A two-dimensional exciton on an ionized acceptor in a cavity of radius 2.5: a lower bound from the local energy, built term by term

Particles 1 and 2 move in the xy plane with masses 1 and 1 and charges −1 and 1, around a fixed particle 3 of charge −1. The distances of 1 and 2 from 3 are a and b, and from each other u. Throughout, ∇² stands for Σ∇ᵢ²/mᵢ and ∇f·∇g for Σ∇ᵢf·∇ᵢg/mᵢ, summed over the moving particles. A hard wall confines them to a ≤ 2.5 and b ≤ 2.5. E is the ground-state energy. In units with ħ = 1, in which the Coulomb energy of unit charges at unit distance is 1,
  H = −∇²/2 + V, with V = 1/a − 1/b − 1/u.
A large variational calculation gives E ≈ −1.6431 (computed). The task is to prove a lower bound without a basis set.

The configurations are |a − b| ≤ u ≤ a + b, with a ≤ 2.5 and b ≤ 2.5. The cosines of the triangle's angles at 1, 2 and 3 are c₁ = (a² + u² − b²)/(2au), c₂ = (b² + u² − a²)/(2bu) and c = (a² + b² − u²)/(2ab). The lowest state is unique and has no nodes, so it is a function of a, b and u. With Δ = ∇²,
  |∇a|² = 1, |∇b|² = 1, |∇u|² = 2, ∇a·∇b = 0, ∇a·∇u = c₁, ∇b·∇u = c₂, Δa = 1/a, Δb = 1/b, Δu = 2/u.

The local energy of φ = exp(−S) is
  W = Hφ/φ = V + ΔS/2 − |∇S|²/2.
For any state ψ of this form, integration by parts gives ⟨ψ|H − W|ψ⟩ = ∫|∇ψ − ψ∇φ/φ|²/2 ≥ 0, so E ≥ inf W (Barta's inequality). Here S must be finite inside the region. It may have cusps, but no kink across a surface, which would add a delta function to W. W is concave in the coefficients of S, so optimizing them is a convex problem with one constraint for each configuration, and only a few constraints are active. Adding a multiple of f to S changes W at the rate Δf/2 − ∇S·∇f. It can raise the best bound by at most its coefficient times the sum of these rates, weighted by the active constraints' Lagrange multipliers. Limits are for ε → 0⁺. Where W diverges, the constraint is that its leading coefficient is not negative, and the rates are those of that coefficient. The rates use the printed coefficients. Multipliers and optimized values are only computed. The multipliers add up to 1, apart from those where W diverges, and negligible ones are left out. “Proved” means that W ≥ the bound, with its denominators cleared, was verified rigorously for all configurations by Bernstein subdivision. Proved bounds are rounded down, and the gaps and their percentages come from the bounds and E as printed.

Start with S = αa + βb + γu + δ ln(6.25 − a²) + η ln(6.25 − b²), for which
  W = (α + 2)/(2a) + (β − 2)/(2b) + (γ − 1)/u − γ² − 2δ/(6.25 − a²) − 2δa²/(6.25 − a²)² − 2η/(6.25 − b²) − 2ηb²/(6.25 − b²)² − (α − 2δa/(6.25 − a²))²/2 − (β − 2ηb/(6.25 − b²))²/2 − γc₁(α − 2δa/(6.25 − a²)) − γc₂(β − 2ηb/(6.25 − b²)).
With η = 0, δ = −0.9, γ = 1, β = 2 and α = −0.5, E ≥ −4.2 is proved, which leaves a gap of 2.6 to the computed E.
At the optimum, the active constraints are:
  (1) a = 1.91, b = 2.02, u = 3.93 (in line on opposite sides of 3): multiplier 0.52
  (2) a = 0.95, b = 1.91, u = 0.96 (in line on the same side of 3): multiplier 0.37
  (3) a = 1, b = 2.4, u = 1.4 (in line on the same side of 3): multiplier 0.11
  (4) a = 1 + ε, b = ε, u = 1 (particle 2 at 3, in line on the same side of 3): εW → β/2 − 1, multiplier 5.5
  (5) a = 1, b = 1, u = ε (particles 1 and 2 together): εW → γ − 1, multiplier 3.9
Constraint (1) lies on b = a + ℓ, u = 2a + ℓ for some ℓ, where
  W = (α + 2)/(2a) − 8δ/(25 − 4a²) − 32δa²/(25 − 4a²)² + (γ − 1)/(2a + ℓ) − 8η/((5 + 2a + 2ℓ)(5 − 2a − 2ℓ)) − 32η(a + ℓ)²/((5 + 2a + 2ℓ)²(5 − 2a − 2ℓ)²) + (β − 2)/(2(a + ℓ)) − (α + γ − 8δa/(25 − 4a²))²/2 − (β + γ − 8η(a + ℓ)/((5 + 2a + 2ℓ)(5 − 2a − 2ℓ)))²/2.

Each new term comes from a scan of simple ones, with constants sized from the variational wave function. Every candidate in turn is added, with all the coefficients roughly optimized, and one is picked by how much of the gap it closes, with a penalty for a long Δf. The other candidates shown are sampled afterwards, favouring those that gain, but leaving out any that beat it or nearly tie. Pairs of the candidates shown are tried too, though some may be skipped. A pair is kept only if it looks clearly better than those tried that include the term picked and have no tiny coefficient. The search also tries dropping a term that it added earlier, or changing any constant in it. These tries are reported only when they are adopted.

Round 1. About 180 candidates are tried for a term ζf, including these:
  f = b²/(1 + a + u), Δf = 4/(1 + a + u) − b²/(a(1 + a + u)²) − 2b²/(u(1 + a + u)²) − 4bc₂/(1 + a + u)² + 2b²(3 + 2c₁)/(1 + a + u)³.
  f = ab/(a + b + u), Δf = (a⁴ − 2a³b + a³u − 2ab³ + b⁴ + b³u)/(abu(a + b + u)²).
  f = b²/(2 + a + u)², Δf = 4/(2 + a + u)² − 2b²/(a(2 + a + u)³) − 4b²/(u(2 + a + u)³) − 8bc₂/(2 + a + u)³ + 6b²(3 + 2c₁)/(2 + a + u)⁴.
  f = (u − a)²/(1 + a + u)³, Δf = −2(u − a)/(a(1 + a + u)³) + 4(u − a)/(u(1 + a + u)³) + 2(3 − 2c₁)/(1 + a + u)³ − 3(u − a)²/(a(1 + a + u)⁴) − 6(u − a)²/(u(1 + a + u)⁴) − 12(u − a)/(1 + a + u)⁴ + 12(3 + 2c₁)(u − a)²/(1 + a + u)⁵.
  f = u²/(a + b), Δf = 8/(a + b) − u²/(a(a + b)²) − u²/(b(a + b)²) − 4u(c₁ + c₂)/(a + b)² + 4u²/(a + b)³.
With all the coefficients optimized again:
  f | rates at (1), (2), (3), (4), (5) | weighted sum | best ζ | bound
  b²/(1 + a + u) | −0.97, −2.9, −3.0, 0, −0.25 | −2.9 | −0.48 | −3.80
  ab/(a + b + u) | −0.58, 0.69, 0.72, 0.25, −0.25 | 0.43 | no gain (meaning under about 1% of what is left to gain)
  b²/(2 + a + u)² | −0.061, −0.52, −0.47, 0, −0.074 | −0.56 | −2.6 | −3.79
  (u − a)²/(1 + a + u)³ | 0.0021, 0.20, 0.014, 0, −0.44 | −1.6 | no gain
  u²/(a + b) | −4.8, −1.2, −2.0, −0.5, 0 | −5.9 | −0.28 | −3.35
Keep u²/(a + b), so that S = αa + βb + γu + δ ln(6.25 − a²) + η ln(6.25 − b²) + ζu²/(a + b).
With ζ = −0.3, η = 0, δ = −0.5, γ = 1.03, β = 1.87 and α = 0.24, E ≥ −3.36 is proved, which leaves a gap of 1.7.
At the optimum, the active constraints are:
  (1) a = 1.92, b = 1.06, u = 2.98 (in line on opposite sides of 3): multiplier 0.55
  (2) a = 1.21, b = 1.37, u = 0.16 (in line on the same side of 3): multiplier 0.45
  (3) a = 1 − ε, b = 2.5 − ε, u = 1.5 (particle 2 at the wall, in line on the same side of 3): ε²W → −η²/2 − η/2, multiplier 1.7
  (4) a = 1.2ε, b = 0.2ε, u = ε (both at 3, in line on the same side of 3): εW → 5α/12 + 5β/2 + γ + 8635ζ/4116 − 31/6, multiplier 0.91
Constraint (1) lies on a = b + ℓ, u = 2b + ℓ for some ℓ, where
  W = (β − ζ − 2)/(2b) − 8η/(25 − 4b²) − 32ηb²/(25 − 4b²)² + (γ + 2ζ − 1)/(2b + ℓ) − 8δ/((5 + 2b + 2ℓ)(5 − 2b − 2ℓ)) − 32δ(b + ℓ)²/((5 + 2b + 2ℓ)²(5 − 2b − 2ℓ)²) + (α − ζ + 2)/(2(b + ℓ)) − (α + γ + ζ − 8δ(b + ℓ)/((5 + 2b + 2ℓ)(5 − 2b − 2ℓ)))²/2 − (β + γ + ζ − 8ηb/(25 − 4b²))²/2.

Round 2. About 180 candidates are tried for a term κf, including these:
  f = (b − u)³/(0.3 + a)², Δf = 3(b − u)²/(b(0.3 + a)²) − 6(b − u)²/(u(0.3 + a)²) + 6(3 − 2c₂)(b − u)/(0.3 + a)² − 2(b − u)³/(a(0.3 + a)³) + 12c₁(b − u)²/(0.3 + a)³ + 6(b − u)³/(0.3 + a)⁴.
  f = bu/(2 + b + u), Δf = 2b/(u(2 + b + u)) + u/(b(2 + b + u)) + 2c₂/(2 + b + u) − 2b(3 + c₂)/(2 + b + u)² − u(3 + 2c₂)/(2 + b + u)² + 2bu(3 + 2c₂)/(2 + b + u)³.
  f = ln(0.5 + (u − a)²), Δf = −2(u − a)/(a(0.5 + (u − a)²)) + 4(u − a)/(u(0.5 + (u − a)²)) + 2(3 − 2c₁)/(0.5 + (u − a)²) + 4(2c₁ − 3)(u − a)²/(0.5 + (u − a)²)².
  f = (b − u)²/(1 + a), Δf = 2(b − u)/(b(1 + a)) − 4(b − u)/(u(1 + a)) + 2(3 − 2c₂)/(1 + a) − (b − u)²/(a(1 + a)²) + 4c₁(b − u)/(1 + a)² + 2(b − u)²/(1 + a)³.
  f = bu/(5 + b + u)², Δf = 2b/(u(5 + b + u)²) + u/(b(5 + b + u)²) + 2c₂/(5 + b + u)² − 4b(3 + c₂)/(5 + b + u)³ − 2u(3 + 2c₂)/(5 + b + u)³ + 6bu(3 + 2c₂)/(5 + b + u)⁴.
  f = (a² − b²)²/(1 + u), Δf = 8a²/(1 + u) + 8b²/(1 + u) − 2(a² − b²)²/(u(1 + u)²) − 8ac₁(a² − b²)/(1 + u)² + 8bc₂(a² − b²)/(1 + u)² + 4(a² − b²)²/(1 + u)³.
  f = ln(5 + a² + b²), Δf = 8/(5 + a² + b²) − 4a²/(5 + a² + b²)² − 4b²/(5 + a² + b²)².
With all the coefficients optimized again:
  f | rates at (1), (2), (3), (4) | weighted sum | best κ | bound
  (b − u)³/(0.3 + a)² | 2.3, −11, 0, 0 | −3.7 | −0.054 | −3.25
  bu/(2 + b + u) | −1.2, 0.95, 0, 0 | −0.23 | −0.32 | −3.30
  ln(0.5 + (u − a)²) | −3.5, −3.8, 0, 0 | −3.6 | −0.039 | −3.24
  (b − u)²/(1 + a) | −1.8, −6.1, 0, 0 | −3.7 | −0.26 | −2.94
  bu/(5 + b + u)² | −0.082, 0.076, 0, 0 | −0.011 | no gain
  (a² − b²)²/(1 + u) | 4.7, 1.8, 0, 0 | 3.4 | no gain
  ln(5 + a² + b²) | −0.93, −0.41, 0, 0 | −0.70 | −1.6 | −2.69
Some of their pairs, including the one that looked best, as κf + νg:
  f | g | best κ, ν | bound
  bu/(2 + b + u) | (b − u)²/(1 + a) | −1.1, −0.43 | −2.20
  (b − u)³/(0.3 + a)² | bu/(2 + b + u) | −0.088, −0.30 | −3.10
  (b − u)²/(1 + a) | ln(5 + a² + b²) | −0.17, −1.1 | −2.53
  bu/(2 + b + u) | ln(0.5 + (u − a)²) | −0.11, −0.046 | −3.20
Keep bu/(2 + b + u) and (b − u)²/(1 + a), so that S = αa + βb + γu + δ ln(6.25 − a²) + η ln(6.25 − b²) + ζu²/(a + b) + κbu/(2 + b + u) + ν(b − u)²/(1 + a).
With ν = −0.43, κ = −1.1, ζ = −0.14, η = −0.1, δ = −0.9, γ = 1, β = 1.863 and α = −0.102, E ≥ −2.23 is proved, which leaves a gap of 0.59.
At the optimum, the active constraints are:
  (1) a = 0.83, b = 0.21, u = 0.88 (97° apart as seen from 3): multiplier 0.6
  (2) a = 0.84, b = 1.04, u = 0.52 (30° apart as seen from 3): multiplier 0.37
  (3) a = 2.32, b = 2.14, u = 0.18 (in line on the same side of 3): multiplier 0.02
  (4) a = 1.4, b = 2, u = 1.6 (53° apart as seen from 3): multiplier 0.01
  (5) a = ε, b = ε, u = ε² (both at 3, in the same direction from 3): ε²W → γ − 1, multiplier 0.35
  (6) a = 1.03ε, b = 0.03ε, u = ε (both at 3, in line on the same side of 3): the coefficient of 1/ε in W, multiplier 0.027
  (7) a = 2.5 − ε, b = 2.5 − ε − 0.001ε², u = 0.001ε² (particles 1 and 2 together, both at the wall): ε²W → −δ²/2 − η²/2 + 1000γ − δ/2 − η/2 + 5000κ/9 − 10000ν/7 − 1000, multiplier 0.0003

Round 3. About 180 candidates are tried for a term τf, including these:
  f = ln(1 + a), Δf = 1/(a(1 + a)) − 1/(1 + a)².
  f = a⁴, Δf = 16a².
  f = ln(1 + a + b + u), Δf = 1/(a(1 + a + b + u)) + 1/(b(1 + a + b + u)) + 2/(u(1 + a + b + u)) − 2(2 + c₁ + c₂)/(1 + a + b + u)².
  f = au/(a + b + u), Δf = (a⁴ + 2a³b − 2a³u + 2a²b² − 2ab²u − b⁴ + 2b²u² + bu³)/(abu(a + b + u)²).
With all the coefficients optimized again:
  f | best τ | bound
  ln(1 + a) | −1.5 | −2.10
  a⁴ | no gain
  ln(1 + a + b + u) | 0.27 | −2.19
  au/(a + b + u) | no gain
Keep ln(1 + a), so that S = αa + βb + γu + δ ln(6.25 − a²) + η ln(6.25 − b²) + ζu²/(a + b) + κbu/(2 + b + u) + ν(b − u)²/(1 + a) + τ ln(1 + a).
With τ = −1.4, ν = −0.6, κ = −1.54, ζ = −0.08, η = −0.1, δ = −0.7, γ = 1.03, β = 1.92 and α = 0.63, E ≥ −2.12 is proved, which leaves a gap of 0.48.
At the optimum, the active constraints are:
  (1) a = 1.05, b = 0.33, u = 1.07 (84° apart as seen from 3): multiplier 0.6793
  (2) a = 0.37, b = 0.51, u = 0.14 (in line on the same side of 3): multiplier 0.15
  (3) a = 1.64, b = 1.86, u = 1.79 (61° apart as seen from 3): multiplier 0.12
  (4) a = 2.19, b = 2.03, u = 0.16 (in line on the same side of 3): multiplier 0.05
  (5) a = 1.88, b = 0.09, u = 1.79 (in line on the same side of 3): multiplier 0.0007
  (6) a = ε + ε², b = ε², u = ε (both at 3, in line on the same side of 3): ε²W → β/2 − ζ/2 − 1, multiplier 1.2
  (7) a = 2.5 − ε + 0.0005ε², b = 0.0005ε², u = 2.5 − ε (particle 2 at 3, particle 1 at the wall, in line on the same side of 3): ε²W → −δ²/2 + 1000β − δ/2 − 1000ζ + 5000κ/9 − 10000ν/7 − 2000, multiplier 0.00026

Round 4. About 170 candidates are tried for a term ξf, including these:
  f = a⁴.
  f = ln(1 + a + u), Δf = 1/(a(1 + a + u)) + 2/(u(1 + a + u)) − (3 + 2c₁)/(1 + a + u)².
  f = b(u − a)/(5 + a + u).
  f = (a² − b²)²/(3 + u), Δf = 8a²/(3 + u) + 8b²/(3 + u) − 2(a² − b²)²/(u(3 + u)²) − 8ac₁(a² − b²)/(3 + u)² + 8bc₂(a² − b²)/(3 + u)² + 4(a² − b²)²/(3 + u)³.
  f = a/(0.5 + b + u), Δf = 1/(a(0.5 + b + u)) − a/(b(0.5 + b + u)²) − 2a/(u(0.5 + b + u)²) − 2c₁/(0.5 + b + u)² + 2a(3 + 2c₂)/(0.5 + b + u)³.
  f = ln(1 + a + b + u).
With all the coefficients optimized again:
  f | best ξ | bound
  a⁴ | no gain
  ln(1 + a + u) | 0.057 | −2.10
  b(u − a)/(5 + a + u) | 0.30 | −2.09
  (a² − b²)²/(3 + u) | 0.014 | −2.09
  a/(0.5 + b + u) | 0.16 | −2.01
  ln(1 + a + b + u) | 0.70 | −2.02
Keep a/(0.5 + b + u), so that S = αa + βb + γu + δ ln(6.25 − a²) + η ln(6.25 − b²) + ζu²/(a + b) + κbu/(2 + b + u) + ν(b − u)²/(1 + a) + τ ln(1 + a) + ξa/(0.5 + b + u).
With ξ = 0.17, τ = −1.8, ν = −0.6, κ = −1.44, ζ = −0.06, η = −0.02, δ = −0.64, γ = 1.02, β = 1.95 and α = 0.68, E ≥ −2.03 is proved, which leaves a gap of 0.39.
At the optimum, the active constraints are:
  (1) a = 1.35, b = 1.46, u = 1.42 (61° apart as seen from 3): multiplier 0.401
  (2) a = 0.59, b = 0.77, u = 0.45 (36° apart as seen from 3): multiplier 0.36
  (3) a = 1.8, b = 0.1, u = 1.7 (in line on the same side of 3): multiplier 0.15
  (4) a = 2.18, b = 2.08, u = 0.1 (in line on the same side of 3): multiplier 0.07
  (5) a = 0.4, b = 0.6, u = 0.2 (in line on the same side of 3): multiplier 0.01
  (6) a = 0.2065, b = 0.0065, u = 0.2 (in line on the same side of 3): multiplier 0.005
  (7) a = 1.5, b = 0.7, u = 1.6 (85° apart as seen from 3): multiplier 0.004
  (8) a = 0.08 + ε, b = ε, u = 0.08 (particle 2 at 3, in line on the same side of 3): εW → β/2 − ζ/2 + κ/52 − 2ν/27 − 100ξ/841 − 1, multiplier 0.74
  (9) a = 1.5 − ε, b = 2.5 − ε, u = 1 (particle 2 at the wall, in line on the same side of 3): ε²W → −η²/2 − η/2, multiplier 0.21
  (10) a = 0.08, b = 0.08, u = ε (particles 1 and 2 together): εW → γ + κ/26 − 4ν/27 − 200ξ/841 − 1, multiplier 0.19

Round 5. About 160 candidates are tried for a term θf, including these:
  f = au/(10 + a + b + u), Δf = 2a/(u(10 + a + b + u)) + u/(a(10 + a + b + u)) + 2c₁/(10 + a + b + u) − 2a(3 + c₁ + c₂)/(10 + a + b + u)² − au/(b(10 + a + b + u)²) − u(3 + 2c₁)/(10 + a + b + u)² + 4au(2 + c₁ + c₂)/(10 + a + b + u)³.
  f = (b − u)²/(0.5 + b + u)², Δf = 2(b − u)/(b(0.5 + b + u)²) − 4(b − u)/(u(0.5 + b + u)²) + 2(3 − 2c₂)/(0.5 + b + u)² − 2(b − u)²/(b(0.5 + b + u)³) − 4(b − u)²/(u(0.5 + b + u)³) + 8(b − u)/(0.5 + b + u)³ + 6(3 + 2c₂)(b − u)²/(0.5 + b + u)⁴.
  f = b(u − a)/(5 + a + u).
  f = (b − u)²/(2 + b + u)², Δf = 2(b − u)/(b(2 + b + u)²) − 4(b − u)/(u(2 + b + u)²) + 2(3 − 2c₂)/(2 + b + u)² − 2(b − u)²/(b(2 + b + u)³) − 4(b − u)²/(u(2 + b + u)³) + 8(b − u)/(2 + b + u)³ + 6(3 + 2c₂)(b − u)²/(2 + b + u)⁴.
  f = a²/(10 + a + b + u), Δf = 4/(10 + a + b + u) − a²/(b(10 + a + b + u)²) − 2a²/(u(10 + a + b + u)²) − a(5 + 4c₁)/(10 + a + b + u)² + 4a²(2 + c₁ + c₂)/(10 + a + b + u)³.
  f = 1/(2 + b + u), Δf = −1/(b(2 + b + u)²) − 2/(u(2 + b + u)²) + 2(3 + 2c₂)/(2 + b + u)³.
  f = bu/(a + b + u), Δf = −(a⁴ − 2a²b² + 2a²bu − 2a²u² − 2ab³ − au³ − b⁴ + 2b³u)/(abu(a + b + u)²).
With all the coefficients optimized again:
  f | best θ | bound
  au/(10 + a + b + u) | no gain
  (b − u)²/(0.5 + b + u)² | −0.062 | −1.98
  b(u − a)/(5 + a + u) | no gain
  (b − u)²/(2 + b + u)² | −1.2 | −1.92
  a²/(10 + a + b + u) | −3.2 | −1.99
  1/(2 + b + u) | −1.9 | −1.94
  bu/(a + b + u) | 0.31 | −1.96
Keep (b − u)²/(2 + b + u)², so that S = αa + βb + γu + δ ln(6.25 − a²) + η ln(6.25 − b²) + ζu²/(a + b) + κbu/(2 + b + u) + ν(b − u)²/(1 + a) + τ ln(1 + a) + ξa/(0.5 + b + u) + θ(b − u)²/(2 + b + u)².
With θ = −1.3, ξ = 0.37, τ = −2.2, ν = −0.54, κ = −2.2, ζ = 0.04, η = −0.16, δ = −0.57, γ = 1.06, β = 2.1 and α = 0.81, E ≥ −1.94 is proved, which leaves a gap of 0.30.

So far, S = 0.81a + 2.1b + 1.06u − 0.57 ln(6.25 − a²) − 0.16 ln(6.25 − b²) + 0.04u²/(a + b) − 2.2bu/(2 + b + u) − 0.54(b − u)²/(1 + a) − 2.2 ln(1 + a) + 0.37a/(0.5 + b + u) − 1.3(b − u)²/(2 + b + u)²
gives E ≥ −1.94. The gap is 12% of the first one. Optimized, all the terms give −1.92, and leaving out one that was added earlier would give:
  without u²/(a + b): −1.93
  without bu/(2 + b + u): −2.70
  without (b − u)²/(1 + a): −2.74
  without ln(1 + a): −2.13
  without a/(0.5 + b + u): −2.10

The search went further. Those steps are left out, as each gained little or was not proved, but they did lead to a better bound. The best one proved is E ≥ −1.92, which leaves a gap of 0.28, and comes from
  S = 0.78a + 2.1b + 1.08u − 0.73 ln(6.25 − a²) − 0.06 ln(6.25 − b²) − 1.97bu/(2 + b + u) − 0.56(b − u)²/(1 + a) − 2.2 ln(1 + a) + 0.4a/(0.5 + b + u) − 0.8(b − u)²/(2 + b + u)² + 0.2(u − a)³/(2 + b)².